Metropolis dynamics of an Ising chain with second-neighbour coupling

Each site of an infinite chain has a spin + or −. A configuration's weight has a factor 1/3 for each pair of equal neighbours, 2/3 for each equal pair at distance 2 and 4 for each + spin. Each site flips at the rate min(1, new weight/old weight). Bound the generator's gap Δ in equilibrium.

All bounds are rounded outwards (lower ones down, upper ones up), and net rates and the certificate's g − Σa are rounded down. The percentage width comes from the printed bounds, as does the percentage after “at least”, which is rounded down.

Minus the generator is H = Σhᵢ, where hᵢ flips site i (the dot), and is a projector times the sum g of its two rates:
context | + → − | − → + | g
++·++ | 1 | 16/81 | 97/81
++·+− −+·++ | 1 | 4/9 | 13/9
++·−+ +−·++ | 9/16 | 1 | 25/16
++·−− +−·+− −+·−+ −−·++ | 1/4 | 1 | 5/4
+−·−+ | 1/16 | 1 | 17/16
+−·−− −−·−+ | 1/36 | 1 | 37/36
−+·+− | 1 | 1 | 2
−+·−− −−·+− | 1/9 | 1 | 10/9
−−·−− | 1/81 | 1 | 82/81

Path coupling gives Δ ≥ κ if a one-site difference between two copies always heals faster, by κ, than it spreads. It spreads to a neighbour at the difference of that neighbour's two flip rates. The worst contexts, one for each net rate:
context | healing rate | spreading rates at offsets −2,−1,1,2 | net
+++−·++−− | 25/16 | 5/16, 65/81, 8/9, 5/36 | −47/81
+++−·+−+− | 5/4 | 5/16, 65/81, 2/9, 5/9 | −0.643
+++−·−+++ | 17/16 | 5/16, 5/9, 5/9, 5/16 | −97/144
+++−·++−+ | 25/16 | 5/16, 65/81, 8/9, 5/16 | −0.754
+−++·++−+ | 97/81 | 5/16, 3/4, 3/4, 5/16 | −601/648
So it fails.

On 2 free sites (in parentheses) between fixed ones, the slowest blocks of H are
++(++,+−,−+,−−)++: [[2592,−1296,−1296,0], [−256,985,0,−729], [−256,0,985,−729], [0,−1296,−1296,2592]]/1296, eigenvalues 0, 0.760, 2, 2.76
++(++,+−,−+,−−)+− (and 1 more with this spectrum): [[2592,−1296,−1296,0], [−576,1305,0,−729], [−256,0,580,−324], [0,−1296,−1296,2592]]/1296, eigenvalues 0, 0.689, 2, 2.77
++(++,+−,−+,−−)−+ (and 1 more with this spectrum): [[225,−81,−144,0], [−144,180,0,−36], [−64,0,73,−9], [0,−144,−144,288]]/144, characteristic polynomial x(9216x³ − 49024x² + 80164x − 38709), eigenvalues 0, 0.870, 1.87, 2.57
++(++,+−,−+,−−)−− (and 1 more with this spectrum): [[45,−9,−36,0], [−36,45,0,−9], [−16,0,17,−1], [0,−36,−36,72]]/36, characteristic polynomial x(576x³ − 2864x² + 4444x − 2109), eigenvalues 0, 0.914, 1.70, 2.36
−+(++,+−,−+,−−)+−: [[72,−36,−36,0], [−16,25,0,−9], [−16,0,25,−9], [0,−36,−36,72]]/36, eigenvalues 0, 25/36, 2, 97/36

On 3 free sites, the slowest blocks of H are
++(+++,++−,+−+,+−−,−++,−+−,−−+,−−−)++: [[3888,−1296,−1296,0,−1296,0,0,0], [−256,2281,0,−729,0,−1296,0,0], [−256,0,1714,−729,0,0,−729,0], [0,−1296,−1296,2916,0,0,0,−324], [−256,0,0,0,2281,−1296,−729,0], [0,−576,0,0,−576,1233,0,−81], [0,0,−1296,0,−1296,0,2916,−324], [0,0,0,−1296,0,−1296,−1296,3888]]/1296, eigenvalues 0, 0.665, 1.22, 2.08, 2.39, …
−+(+++,++−,+−+,+−−,−++,−+−,−−+,−−−)+−: [[3888,−1296,−1296,0,−1296,0,0,0], [−576,2601,0,−729,0,−1296,0,0], [−256,0,904,−324,0,0,−324,0], [0,−1296,−1296,2736,0,0,0,−144], [−576,0,0,0,2601,−1296,−729,0], [0,−1296,0,0,−1296,2673,0,−81], [0,0,−1296,0,−1296,0,2736,−144], [0,0,0,−1296,0,−1296,−1296,3888]]/1296, eigenvalues 0, 0.636, 1.31, 2.20, 2.65, …

A short certificate, checked exactly, is M = 0.5{h₁,h₂} + 0.5{h₂,h₃} + {h₁,h₃} + ΣᵢΣ_P aᵢ(P) g(P) Pᵢ ≥ 0, where h = Σg(P) P, with one projector P for each context:
context | g | a₁, a₂, a₃ | g − Σa
++·++ | 97/81 | 0.22, 0.25, 0.22 | 0.507
++·+− | 13/9 | 0.25, 0.4, 0.29 | 0.504
++·−+ | 25/16 | 0.32, 0.45, 0.29 | 0.5025
++·−− | 5/4 | 0.3, 0.3, 0.15 | 0.5
+−·++ | 25/16 | 0.28, 0.45, 0.33 | 0.5025
+−·+− | 5/4 | 0.1, 0.4, 0.25 | 0.5
+−·−+ | 17/16 | 0.2, 0.25, 0.11 | 0.5025
+−·−− | 37/36 | 0.2, 0.4, −0.08 | 0.507
−+·++ | 13/9 | 0.3, 0.4, 0.24 | 0.504
−+·+− | 2 | 0.55, 0.42, 0.53 | 0.5
−+·−+ | 5/4 | 0.25, 0.4, 0.1 | 0.5
−+·−− | 10/9 | 0.5, −0.2, 0.31 | 0.501
−−·++ | 5/4 | 0.12, 0.4, 0.23 | 0.5
−−·+− | 10/9 | 0.4, −0.2, 0.41 | 0.501
−−·−+ | 37/36 | 0, 0.4, 0.12 | 0.507
−−·−− | 82/81 | −1.4, 3.2, −1.29 | 0.502
The anticommutators have total weight 1 at each distance up to 2, as in H², and farther terms commute and have products ≥ 0. So the translates of M add up to at most H² − 0.5H, and Δ ≥ 0.5.

The transfer matrix on ++, +−, −+, −− is [[8,9,0,0], [0,0,24,3], [12,6,0,0], [0,0,36,2]]/9. From 729x⁴ − 810x³ − 1152x² − 1800x − 400 = 0 its top eigenvalue is 2.306, with left vector (1, 0.7409, 1.063, 0.1185) and right (1, 1.417, 0.9879, 1.897). Unrounded, these give P(+++) = 0.116, P(++−) = 0.185, P(+−+) = 0.255, P(+−−) = 0.0611, P(−++) = 0.185, P(−+−) = 0.131, P(−−+) = 0.0611, P(−−−) = 0.00652, which add up to 1 before rounding.

Upper bounds. A test function Σₓe^(ikx)uₓ gives Δ ≤ f/S, its Dirichlet form over its variance, per site. Below, [w] is 1 where the string w occurs and 0 elsewhere. For u = spin at k = 2π/3, f sums probability × rate × |change|² over one direction of each move that contributes: +(−→+)− 0.06112 × 1 × 4; ++(−→+)++ 0.08725 × 16/81 × 4; ++(−→+)+− 0.06181 × 4/9 × 4; −+(−→+)++ 0.06181 × 4/9 × 4; −+(−→+)+− 0.04379 × 1 × 4; −(−→+) 0.06763 × 1 × 4. S is the Fourier sum of the covariances at all distances, and both come from unrounded values. The best few distinct bounds from each length of string, with k the best multiple of π/2 or π/3 for each u:
u | mean | covariance at distance 0, 1, … | k | S | f | Δ ≤
spin | 0.233 | 0.946, −0.317, −0.0382 | 2π/3 | 1.484 | 0.9789 | 0.660
[++] | 0.301 | 0.210, 0.0255, −0.0458 | 2π/3 | 0.2619 | 0.2382 | 0.910
[+−] | 0.316 | 0.216, −0.0997, 0.00588 | 2π/3 | 0.3492 | 0.3058 | 0.876
[++−] | 0.185 | 0.151, −0.0342, −0.0342 | 2π/3 | 0.266 | 0.301 | 1.14
[+−+] | 0.255 | 0.190, −0.0649, 0.0203 | π | 0.3255 | 0.2488 | 0.765
[−++−] | 0.114 | 0.101, −0.0129, −0.0129, 0.0200 | 2π/3 | 0.1773 | 0.1626 | 0.918
Optimizing u on 3, 4, 5, 7, 9 sites (4, 8, 16, 64, 256 parameters, 0.4 s) gives Δ ≤ 0.614, 0.6094, 0.6075, 0.6074, 0.6073 at k = 35π/48.

Lower bounds. Let εₘ be the least nonzero level of m consecutive terms with the worst fixed boundary. Terms more than 2 apart commute, so their products are ≥ 0, and ‖h‖ ≤ 2. Squaring the block and adding its translates, as Knabe did, then gives Δ ≥ (mεₘ − 2² × 2)/(m − 2), which no length below makes positive. More flexibly, a semidefinite program makes Σᵢⱼhᵢhⱼ/(m − |i − j|) − γΣhᵢ/m + Y⊗1 − 1⊗Y ≥ 0 on the block, where Y acts on the excited states of m − 1 terms, within each class of strings that they connect. Over all translates Y cancels and only distant products are missing, so H² ≥ γH and Δ ≥ γ.
m | largest matrix | εₘ ≥ | that boundary | unknowns in Y | γ | seconds
3 | 8 | 0.6359 | −+…+− | 96 | 0.562 | 0.05
4 | 16 | 0.6406 | −+…−− | 448 | 0.592 | 0.1
5 | 32 | 0.6459 | −−…−− | 1920 | 0.6026 | 2
6 | 64 | 0.6192 | −+…+− | – | not run | 0.05
7 | 128 | 0.6174 | −+…+− | – | not run | 0.1
8 | 256 | 0.6200 | −+…−− | – | not run | 0.6

What mattered at m = 5. Each version of that inequality is limited by a worst block state (uncertified), whose products at distance 0, 1, … add up to about the best γ, in units of its energy. With Y = 0 it has 19.0, 30.6, 0.8, 30.6, 19.0% of its energy on successive terms, whereas Y forces equal shares.
version | % of its energy in the leading contexts | products by distance | γ
Y = 0 | ++·−+: 23, +−·++: 23, ++·++: 18, ++·+−: 9, the rest: 27 | 1.415, −0.807, −0.190, 0.003, 0.0001 | 0.420
no products beyond distance 2 | ++·−+: 16, +−·++: 16, ++·++: 14, ++·+−: 11, the rest: 43 | 1.421, −0.760, −0.077 | 0.584
full | ++·−+: 15, +−·++: 15, ++·+−: 12, −+·++: 12, the rest: 46 | 1.435, −0.781, −0.060, 0.006, 0.003 | 0.6026

So 0.6026 ≤ Δ ≤ 0.6073, a width of 0.77% of the upper bound. The level ε₈ exceeds Δ by at least 2.0%.